Rydberg blockade on a line of 14, at detuning Δ = 3

14 atoms are numbered along a line, and atoms up to three places apart are blockaded. No such pair may be doubly excited. In units of half the Rabi frequency, H = −Σ σˣᵢ − Δk on the allowed configurations, where k counts excited atoms and Δ = 3. Bound the lowest energy E₀.

Bounds, including those on Hψ/ψ, ⟨k⟩ and the cliques' levels, are rounded outwards (lower ones down, upper ones up). Widths come from the printed bounds.

Keeping the blockade only inside the cliques {1,2}, {3,4,5,6}, {7,8,9,10}, {11,12,13,14} enlarges the space, which can only lower the energy. Each clique is then a superatom whose drive grows as √size, with lowest level −(3 + √(9 + 4×4))/2 = −4 and −(3 + √(9 + 4×2))/2 > −3.562, so E₀ ≥ −3×4 − 3.562 = −15.562.

Off-diagonal elements are ≤ 0, so E₀ ≥ min Hψ/ψ for any ψ > 0 (Barta). The N(k) configurations with k excitations leave at most F(k) atoms free to be excited. Take ψ = 1.11ᵏ. Then Hψ/ψ (last column) is lowest for an excited set that leaves the most free:
k | N | such a set | its free atoms | F | −k/1.11 − 3k − 1.11F ≥
0 | 1 | {} | {1…14} | 14 | −15.54
1 | 14 | {1} | {5…14} | 10 | −15.01
2 | 55 | {1,5} | {9…14} | 6 | −14.47
3 | 56 | {1,5,9} | {13,14} | 2 | −13.93
4 | 5 | {1,5,9,13} | {} | 0 | −15.61
So this ψ gives E₀ ≥ −15.61. From above, ψ = 6.8ᵏ weights the rows by N×46.24ᵏ, mostly k = 3 (19.4%) and k = 4 (80.2%). The unrounded weights give ⟨k⟩ ≥ 3.797, so E₀ ≤ −(3 + 2/6.8)⟨k⟩ ≤ −12.50.

Now let ψ be any function of k. Barta gives E₀ ≥ −14.66 if every ratio r(k) = ψ(k+1)/ψ(k) has F(k)r(k) ≤ 14.66 − 3k − k/r(k−1). Rounding each down:
  r(0) = 14.66/14 → 1.0471
  r(1) = (14.66 − 3 − 1/1.0471)/10 → 1.0704
  r(2) = (14.66 − 6 − 2/1.0704)/6 → 1.1319
  r(3) = (14.66 − 9 − 3/1.1319)/2 → 1.5047
and finally 14.66 − 12 − 4/1.5047 ≈ 0.0017 ≥ 0. This is a tridiagonal eigenproblem with squared off-diagonals (k+1)F(k) = 14, 20, 18, 8. Rayleigh's upper bound replaces F(k) by its mean (k+1)N(k+1)/N(k), giving 14, 2²×55/14 ≈ 15.7, 3²×56/55 ≈ 9.16, 4²×5/56 ≈ 1.43.

Or each excited atom brings its own factor:
atoms | neighbours | factor | true occupation ≈
1, 14 | 1: {2,3,4} | 1.45 | 0.81
2, 13 | 2: {1,3,4,5} | 1.45 | 0.08
3, 12 | 3: {1,2,4,5,6} | 0.52 | 0.001
4, 11 | 4: {1,2,3,5,6,7} | 0.52 | 0.001
5, 10 | 5: {2,3,4,6,7,8} | 1.45 | 0.57
6, 9 | 6: {3,4,5,7,8,9} | 1.45 | 0.29
7, 8 | 7: {4,5,6,8,9,10} | 0.52 | 0.002
Of the 131 configurations, none is worse than the first of these three:
  {3,7,11} excited, none free: −9 − 3/0.52 ≥ −14.770
  {3,7,12} excited, none free: −9 − 3/0.52 ≥ −14.770
  {1,5,9,13} excited, none free: −12 − 4/1.45 ≥ −14.759
So E₀ ≥ −14.770, against −15.61 with one factor.

Barta's and Rayleigh's bounds, each optimized separately, with parameters counted after symmetry and widths relative to the 1.714 that driving provably gains below −12:
  ψ(k), from the two tridiagonal eigenvalues (4 parameters): [−14.6592, −12.7530], 111%
  a factor per excited atom (7 parameters): [−14.7530, −13.6353], 65%
  × a function of k (10 parameters): [−14.3356, −13.6404], 41%
  × a factor per free atom (16 parameters): [−13.8114, −13.7060], 6.1%
  × pair factors at distance 2 in the blockade graph (24 parameters): [−13.7362, −13.7078], 1.7%
  eigenvector (all 131 configurations): [−13.7141, −13.7140]

Eigenvectors also give E₀ ≥ −12.8439 at Δ = 2.75 and −14.6013 at 3.25. By concavity in Δ, the ground state's ⟨k⟩ lies between 4(13.714 − 12.8439) = 3.4804 and 4(14.6013 − 13.714) = 3.5492. So a measurement finds one of the 5 maximum independent sets with probability ≥ ⟨k⟩ − 3 ≥ 0.4804 (numerically 0.60).